One electron on the bare nuclei of C₄H₈O (SMILES C/C=C\OC)

The 13 nuclei of C₄H₈O are fixed by this idealized Z-matrix, in bohr and degrees:
C1
C2 C1 2.8
C3 C2 2.55 C1 125
O4 C3 2.6 C2 123 C1 0
C5 O4 2.7 C3 112 C2 −165
H6 C1 2.05 C2 110 C3 120
H7 C1 2.05 C2 113 C3 0
H8 C1 2.05 C2 110 C3 −120
H9 C2 2.05 C1 116 H6 −60
H10 C3 2.05 C2 122 C1 180
H11 C5 2.05 O4 108 C3 180
H12 C5 2.05 O4 111 C3 −65
H13 C5 2.05 O4 111 C3 60
One nonrelativistic electron in ℝ³ has H = −½Δ − Σ Zᵢ/rᵢ in atomic units. We enclose the deepest levels of this ion, C₄H₈O³⁹⁺.

Bounds are rounded outwards (lower ones down, upper ones up). Percentages come from the printed numbers.

Near a nucleus Z, the other 12 attract by Φ + U₁ + U₂ + …, where the multipole Uₗ has the angular mean square (Mₗrˡ)²/(2l+1), so M₁ is the field. Its 1s level should be near e = −Z²/2 − Φ. Distances are shown rounded, but all sums use them unrounded.
C1: Φ = 6/2.8 + 6/4.75 + 8/5.57 + 6/8.20 + 3×1/2.05 + 1/4.13 + 1/6.61 + 1/9.25 + 1/9.26 + 1/8.79 ≈ 7.761, so e ≈ −25.761. The fields, 0.77 from C2, 0.27 from C3, 0.26 from O4, 0.24 from H6 and 8 more, combine to M₁ = 1.13; M₂ = 0.237 and M₃ = 0.208.
C2: Φ = 6/2.8 + 6/2.55 + 8/4.53 + 6/6.80 + 2×1/3.996 + 1/4.07 + 1/2.05 + 1/4.03 + 1/8.34 + 1/7.52 + 1/7.21 ≈ 9.020, so e ≈ −27.020. The fields, 0.92 from C3, 0.77 from C1, 0.39 from O4, 0.24 from H9 and 8 more, combine to M₁ = 1.13; M₂ = 0.522 and M₃ = 0.248.
C3: Φ = 6/4.75 + 6/2.55 + 8/2.6 + 6/4.39 + 2×1/6.06 + 1/5.07 + 1/3.97 + 1/2.05 + 1/6.13 + 1/5.001 + 1/4.93 ≈ 9.892, so e ≈ −27.892. The fields, 1.2 from O4, 0.92 from C2, 0.31 from C5, 0.27 from C1 and 8 more, combine to M₁ = 1.10; M₂ = 0.648 and M₃ = 0.298.
O4: Φ = 6/5.57 + 6/4.53 + 6/2.6 + 6/2.7 + 2×1/6.97 + 1/4.85 + 1/6.36 + 3×1/3.93 + 1/3.86 ≈ 8.605, so e ≈ −40.605. The fields, 0.89 from C3, 0.82 from C5, 0.29 from C2, 0.19 from C1 and 8 more, combine to M₁ = 1.14; M₂ = 0.497 and M₃ = 0.210.
C5: Φ = 6/8.20 + 6/6.80 + 6/4.39 + 8/2.7 + 1/9.42 + 1/7.46 + 1/9.64 + 1/8.34 + 1/4.56 + 3×1/2.05 ≈ 8.090, so e ≈ −26.090. The fields, 1.1 from O4, 0.31 from C3, 0.24 from H11, 0.24 from H12 and 8 more, combine to M₁ = 1.42; M₂ = 0.369 and M₃ = 0.252.

Cutting space into disjoint balls and their exterior, with Neumann conditions, lowers every level. For a nucleus alone in a ball of radius d, the slopes of hydrogen's regular s and p solutions at Zd give floors, in units of Z²: O (d = 0.7) has its first two levels above −0.503×64 and −0.181×64; C (d = 0.9) has its first two levels above −0.504×36 and −0.183×36; H (d = 0.6) has no level under −2.557. In O4's ball the others attract by at most Σ Z/(distance − 0.7) ≈ 6/4.87 + 6/3.83 + 6/1.9 + 6/2 + 2×1/6.27 + 1/4.15 + 1/5.66 + 3×1/3.23 + 1/3.16, which rounds up to 11.0. The exterior's potential is harmonic, so it is lowest on some ball's surface. For each ball, here are that attraction, the floors under its first two levels, and the floor under the potential on its surface.
ball | others | first | second | surface
C1 | 10.8 | −29.0 | −17.4 | −17.5
C2 | 12.7 | −30.9 | −19.3 | −19.4
C3 | 14.2 | −32.4 | −20.8 | −20.9
O4 | 11.0 | −43.2 | −22.6 | −22.5
C5 | 11.5 | −29.7 | −18.1 | −18.2
H10 (the worst H) | 12.2 | −14.8 | – | −13.9
So at most 5 levels lie under ρ = −22.6, set by O4's second level, and the ground energy is at least −43.2, against −800 for the united atom.

With that count, Temple's lower bound lies about σ²/(−22.6 − e) under the energy of a trial function with variance σ². A plain 1s has σ² ≈ M₁²/Z² + 9M₂²/2Z⁴ + 45M₃²/Z⁶. The factor 1 + Σ Uₗ(1/(lZ²) + r/((l+1)Z)), over l ≤ L, cancels those multipoles and gains about 9M₁²/4Z⁴ + 15M₂²/2Z⁶ + 525M₃²/8Z⁸.
C1: σ² ≈ 1.13²/36 + 0.237²/288 + 0.208²/1037 ≈ 0.036, and with every remainder bounded it is at most 0.036, costing 0.036/3.16 = 0.011. Polarizing gains 0.0022 + 9.0×10⁻⁶ + 1.7×10⁻⁶, and leaves σ² ≤ 0.00044, 0.00012, 5.9×10⁻⁵ for L = 1, 2, 3.
C2: σ² ≈ 1.13²/36 + 0.522²/288 + 0.248²/1037 ≈ 0.036, and with every remainder bounded it is at most 0.037, costing 0.037/4.42 = 0.0084. Polarizing gains 0.0022 + 4.4×10⁻⁵ + 2.4×10⁻⁶, and leaves σ² ≤ 0.0012, 0.00014, 5.7×10⁻⁵ for L = 1, 2, 3.
C3: σ² ≈ 1.10²/36 + 0.648²/288 + 0.298²/1037 ≈ 0.035, and with every remainder bounded it is at most 0.036, costing 0.036/5.29 = 0.0068. Polarizing gains 0.0021 + 6.8×10⁻⁵ + 3.5×10⁻⁶, and leaves σ² ≤ 0.0018, 0.00018, 5.9×10⁻⁵ for L = 1, 2, 3.
O4: σ² ≈ 1.14²/64 + 0.497²/910 + 0.210²/5825 ≈ 0.021, and with every remainder bounded it is at most 0.021, costing 0.021/18.0 = 0.0012. Polarizing gains 0.00071 + 7.1×10⁻⁶ + 1.7×10⁻⁷, and leaves σ² ≤ 0.00029, 1.4×10⁻⁵, 4.4×10⁻⁶ for L = 1, 2, 3.
C5: σ² ≈ 1.42²/36 + 0.369²/288 + 0.252²/1037 ≈ 0.057, and with every remainder bounded it is at most 0.057, costing 0.057/3.49 = 0.016. Polarizing gains 0.0035 + 2.2×10⁻⁵ + 2.5×10⁻⁶, and leaves σ² ≤ 0.0011, 0.00023, 0.00014 for L = 1, 2, 3.

Lehmann's method treats the 5 functions together: if (H−λ)(H−ρ) is negative on the span of m of them, m levels lie between λ and ρ. Terms between sites are bounded by Cauchy–Schwarz. This and Ritz's upper bounds take 0.7 s of interval arithmetic. The table has each level's enclosure without polarization, its widths before rounding as L grows, and the best enclosure.
level | near | L=0 | widths at L=1, 2, 3 | best | width/Φ
1 | O4 | [−40.6057, −40.6045] | 2×10⁻⁵, 7×10⁻⁷, 2×10⁻⁷ | [−40.6052440, −40.6052437] | 3×10⁻⁶%
2 | C3 | [−27.8989, −27.8921] | 0.0003, 3×10⁻⁵, 1×10⁻⁵ | [−27.89434, −27.89432] | 0.0002%
3 | C2 | [−27.0287, −27.0202] | 0.0003, 3×10⁻⁵, 1×10⁻⁵ | [−27.02257, −27.02255] | 0.0002%
4 | C5 | [−26.107, −26.089] | 0.0003, 6×10⁻⁵, 4×10⁻⁵ | [−26.09332, −26.09327] | 0.0006%
5 | C1 | [−25.773, −25.760] | 0.0001, 3×10⁻⁵, 2×10⁻⁵ | [−25.76295, −25.76292] | 0.0004%

The C levels spread over at least 2.13, from C3 up to C1. To more digits C5's e is in [−26.0897391, −26.0897390], so level 4 lies between 0.00353 and 0.00359 below it. The balls' −43.2 was 6.4% too low.